Spin conditions in density-matrix bounds: BeSi⁻, (7e, 8o)

The bond length is set to 2.17 Å. H is the Coulomb Hamiltonian of 7 electrons in the 8 natural orbitals of a CASSCF/def2-SVP solution, averaged equally over ⁴A₂ and ²B₁, with 6 inner orbitals (4 a₁, 1 b₁, 1 b₂) kept full. This finite model is defined by its integrals in double precision, and its lower bounds say nothing about the continuum.

Orbitals (C2v labels; main atomic weights):
1 (a₁): σ; Si 3s 80%, Be 2s 15%
2 (a₁): σ; Si 3p 43%, Be 2s 42%
3 (b₂): π; Si 3p 77%, Be 2p 22%
4 (b₁): π; Si 3p 85%, Be 2p 14%
5 (a₁): nonbonding σ; Si 3p 38%, Be 2p 30%
6 (b₂): π*; Be 2p 74%, Si 3p 23%
7 (b₁): π*; Be 2p 80%, Si 3p 14%
8 (a₁): σ*; Be 2p 43%, Si 3p 15%, non-valence 27%

The determinant Φ with occupations |22111000⟩ and unpaired spins up lies at −303.3551 hartree. E is H's lowest quartet eigenvalue, in millihartree (mEh) from there, and −E will be called the correlation energy. How much does each way of imposing the spin tighten the lower bound, and can the bounds order the quartet and the doublet of this H?

Energy bounds are rounded outwards (lower ones down, upper ones up). The gaps and percentages that follow come from the printed numbers.

⟨H⟩ is linear in the one- and two-electron density matrices (the moments), so its minimum under conditions that every state obeys is a lower bound, here certified in interval arithmetic. The minimizing moments are called the optimum. With annihilators a, occupations n = a†a and their total N, ⟨B†B⟩ ≥ 0 for any linear combination B of monomials aa (D), a†a† (Q) or a†a (G). For aaa (T1) or a†aa (T2), the three-electron terms cancel in ⟨B†B + BB†⟩ ≥ 0. T2′ is ⟨B†B + CC†⟩ ≥ 0, where C is of type a†aa and B adds single annihilators to it.

Full CI (352 ⁴A₂ functions) gives a state Ψ with the leading weights |22111000⟩ 0.889, |21112000⟩ 0.019, |21012100⟩ 0.0089, |21102010⟩ 0.0086, |22011100⟩ 0.0063, |20111200⟩ 0.0062 and occupations 1.975, 1.894, 0.983, 0.988, 1.027, 0.058, 0.047, 0.030. Ψ proves E ≤ −57.836 and is numerically exact, so a lower bound's gap to that is its own slack. The lowest doublet (²B₁, led by |22210000⟩ 0.761, |20212000⟩ 0.060) is at most −40.364, the lowest sextet (⁶B₁, led by |21111100⟩ 0.952, |21101110⟩ 0.010) is at most 40.0 and the lowest octet (⁸A₁, led by |11111110⟩ 0.973, |11110111⟩ 0.025) is at most 324.3.

With only ⟨X(N − 7)⟩ = 0, for X = 1 or a†a, every spin is admitted. ⟨X(S_z − 3/2)⟩ = 0 admits every S ≥ 3/2. ⟨S²⟩ = 15/4 on spin-averaged moments admits mixtures, such as 5/8 doublet and 3/8 sextet (5/8×3/4 + 3/8×35/4 = 15/4). Those trial states give 5/8×(−40.364) + 3/8×40.0 ≈ −10.2, which is above E, so this mixture does no harm. One can also fix ⟨S²⟩ together with any S_z of the quartet. In the top component, S_z = 3/2, which is Ψ's and has 5 ↑ and 2 ↓ electrons, ⟨S₋S₊⟩ = 15/4 − 3/2×5/2 = 0, so ⟨XS₊⟩ = 0 as well.

Lower bounds on E, with gaps over the correlation energy (– was not run):
imposed | moments | DQG | DQG+T1 | DQG+T1+T2′ | seconds | ⟨S²⟩ at DQG
no spin | 352 | −97.5 (69%) | −83.9 (45%) | −62.16 (7.5%) | 0.2/0.4/2.7 | 2.96
S², averaged | 352 | −94.4 (63%) | −78.1 (35%) | −62.15 (7.5%) | 0.2/0.4/2.1 | 3.75
S_z = 3/2 alone | 876 | −67.82 (17%) | −62.16 (7.5%) | – | 1/1.7 | 3.89
S², S_z = 1/2 | 876 | −91.2 (58%) | −75.56 (31%) | – | 0.8/1.5 | 3.75
S², S_z = 3/2, S₊ | 876 | −67.15 (16%) | −61.96 (7.1%) | −58.167 (0.57%) | 1.0/1.9/12 | 3.75

The top component closes 75% of the averaged DQG gap.

With S_z = 3/2 alone, the DQG optimum breaks ⟨XS₊⟩ = 0 for X = a†₄↓a₄↑.
term of XS₊ | Ψ | that optimum
a†₁↑a†₄↓a₄↑a₁↓ | −0.001 | −0.001
a†₂↑a†₄↓a₄↑a₂↓ | 0.000 | 0.004
a†₃↑a†₄↓a₄↑a₃↓ | 0.001 | 0.014
n₄↓ − n₄↑n₄↓ | 0.002 | 0.020
a†₄↓a†₅↑a₅↓a₄↑ | −0.002 | 0.004
a†₄↓a†₆↑a₆↓a₄↑ | 0.000 | 0.002
a†₄↓a†₇↑a₇↓a₄↑ | 0.000 | 0.000
a†₄↓a†₈↑a₈↓a₄↑ | 0.000 | 0.000
sum | 0.000 | 0.043

Even in the top component, the DQG optimum violates T1, for example on orbitals 1 [σ] and 6, 7 [π*]. For B = a₇↑a₆↑a₁↓ (braces are anticommutators), {B†, B} = n₁↓n₆↑n₇↑ + (1−n₁↓)(1−n₆↑)(1−n₇↑) = 1 − n₁↓ − n₆↑ − n₇↑ + n₁↓n₆↑ + n₁↓n₇↑ + n₆↑n₇↑ has the mean 0.014 in Ψ, but −0.004 in that optimum. Alone, this inequality gives E ≥ −67.13, closing 0.2% of the gap.

There too, the DQG optimum violates T2, for example on orbitals 1 [σ], 3, 4 [π] and 6, 7 [π*]. Take B₁ = a†₇↑a₃↑a₁↓ and B₂ = a†₄↑a₆↑a₁↓.
rounded mean of | Ψ | DQG
{B₁†, B₁} = n₁↓n₃↑(1−n₇↑) + (1−n₁↓)(1−n₃↑)n₇↑ = n₇↑ + n₁↓n₃↑ − n₁↓n₇↑ − n₃↑n₇↑ | 0.9299 | 0.9275
{B₂†, B₂} = n₁↓(1−n₄↑)n₆↑ + (1−n₁↓)n₄↑(1−n₆↑) | 0.0180 | 0.0038
{B₁†, B₂} = −[n₁↓ + (1−n₁↓)]a†₃↑a†₄↑a₇↑a₆↑ = −a†₃↑a†₄↑a₇↑a₆↑ | −0.0723 | −0.0817
In the last column the cross term's size exceeds the Cauchy–Schwarz limit √(0.9275×0.0038) = 0.0594. For B = B₁ + 8B₂, ⟨B†B + BB†⟩ = 0.9275 + 64×0.0038 − 16×0.0817 = −0.1365, against 0.9251 in Ψ. Alone, this 2×2 block gains next to nothing.

With averaged moments, the DQG optimum violates T1, for example on orbitals 3 [π] and 6 [π*]. For B = a₆↑a₃↓a₃↑, {B†, B} = n₃↑n₃↓n₆↑ + (1−n₃↑)(1−n₃↓)(1−n₆↑) = 1 − n₃↑ − n₃↓ − n₆↑ + n₃↑n₃↓ + n₃↑n₆↑ + n₃↓n₆↑ has the mean 0.020 in the averaged Ψ, but −0.016 in that optimum.

The doublet is bounded with averaged moments and ⟨S²⟩ = 3/4. With the top component's bounds and the two trial energies, that encloses its height above the quartet.
conditions | doublet ≥ | at least | at most
DQG | −85.6 | −85.6 − (−57.836) = −27.764 | −40.364 − (−67.15) = 26.786
DQG+T1 | −73.0 | −73.0 − (−57.836) = −15.164 | −40.364 − (−61.96) = 21.596
DQG+T1+T2′ | −45.75 | −45.75 − (−57.836) = 12.086 | −40.364 − (−58.167) = 17.803
DQG+T1+T2′ proves that the quartet is the lower of the two in these orbitals, and the last rung pins the splitting to a width of 5.717, or 33% of the trial energies' difference.